The second gap of the optical lattice −2.5 cos 2x

An atom on the infinite line has H = −d²/dx² + V with V = −2.5 cos 2x, of period π, in recoil units. Bound the gap between bands 2 and 3.

Bounds are rounded outwards (lower ones down, upper ones up). Percentages, and bounds on the gap for this V, come from the printed numbers.

V is even, so by Floquet theory gap n lies between the levels aₙ and bₙ that grow out of cos nx and sin nx. Here they are a₂ and b₂, of period π. Adding the amplitudes gives V ≥ v = −2.5.

a₂ is the second level among 1, cos 2x, cos 4x, …, where
V × 1 = −2.5 cos 2x
V cos 2x = −1.25 − 1.25 cos 4x
V cos 4x = −1.25 cos 2x − 1.25 cos 6x
Twice the mean of f(H − E)g, for f and g up to cos 4x, is the matrix

  [−2E, −2.5, 0]
  [−2.5, 4 − E, −1.25]
  [0, −1.25, 16 − E]

At E = 4.5504 its pivots in Gaussian elimination (exact in sign) are −9.10, 0.136 and −0.00964. As two are negative, min–max gives a₂ < 4.5504. On the omitted waves H − E ≥ q² + v − E, where q ≥ 6 is the wave number. So the Schur complement is at least the matrix minus Σ uuᵀ/(q² + v − E), with u each wave's column of couplings. For the lower bound take E = 4.5497:

omitted | u | denominator
cos 6x | (0, 0, −1.25) | 36 − 2.5 − 4.5497 = 28.9503

The entries that change are
(3, 3): 11.4503 − 1.5625/28.9503 ≈ 11.39633

The pivots become −9.10, 0.137 and 0.00440. As only one is negative, a₂ ≥ 4.5497.

b₂ is the lowest level among sin 2x, sin 4x, sin 6x, …, where
V sin 2x = −1.25 sin 4x
V sin 4x = −1.25 sin 2x − 1.25 sin 6x
V sin 6x = −1.25 sin 4x − 1.25 sin 8x
Up to sin 6x the matrix is

  [4 − E, −1.25, 0]
  [−1.25, 16 − E, −1.25]
  [0, −1.25, 36 − E]

At E = 3.8707 its pivots are 0.129, 0.0450 and −2.59. As one is negative, b₂ < 3.8707. For the lower bound take E = 3.8706:

omitted | u | denominator
sin 8x | (0, 0, −1.25) | 64 − 2.5 − 3.8706 = 57.6294

The entries that change are
(3, 3): 32.1294 − 1.5625/57.6294 ≈ 32.10229

The pivots become 0.129, 0.0544 and 3.40. As none is negative, b₂ ≥ 3.8706.

So 0.679 ≤ a₂ − b₂ ≤ 0.6798. With other numbers of waves in each sector:

waves | b₂ | a₂ | uncertainty/gap | time
2 | [3.87061, 3.87118] | [4.51, 4.67] | 24% | 2 ms
3 | [3.87066110, 3.87066155] | [4.54974, 4.55031] | 0.084% | 2 ms
4 | [3.87066112, 3.87066113] | [4.54978940, 4.54978986] | 6.9×10⁻⁵% | 2 ms

The gap therefore lies in [0.67912827, 0.67912874].

Perturbatively, a₂ − b₂ is about twice the amplitude for scattering from wave number −2 to 2. Keeping only forward steps:
−2 → 0 → 2: (−1.25)×(−1.25)/4 ≈ 0.3906
Twice that is about 0.781, which is 1.15 times the true value.

Changing one amplitude:

amplitude of cos 2x | a₂ − b₂
−0.625 | [0.0483, 0.0484]
−1.25 | [0.187, 0.188]
−2.5 | [0.679, 0.680]
−5 | [2.12, 2.13]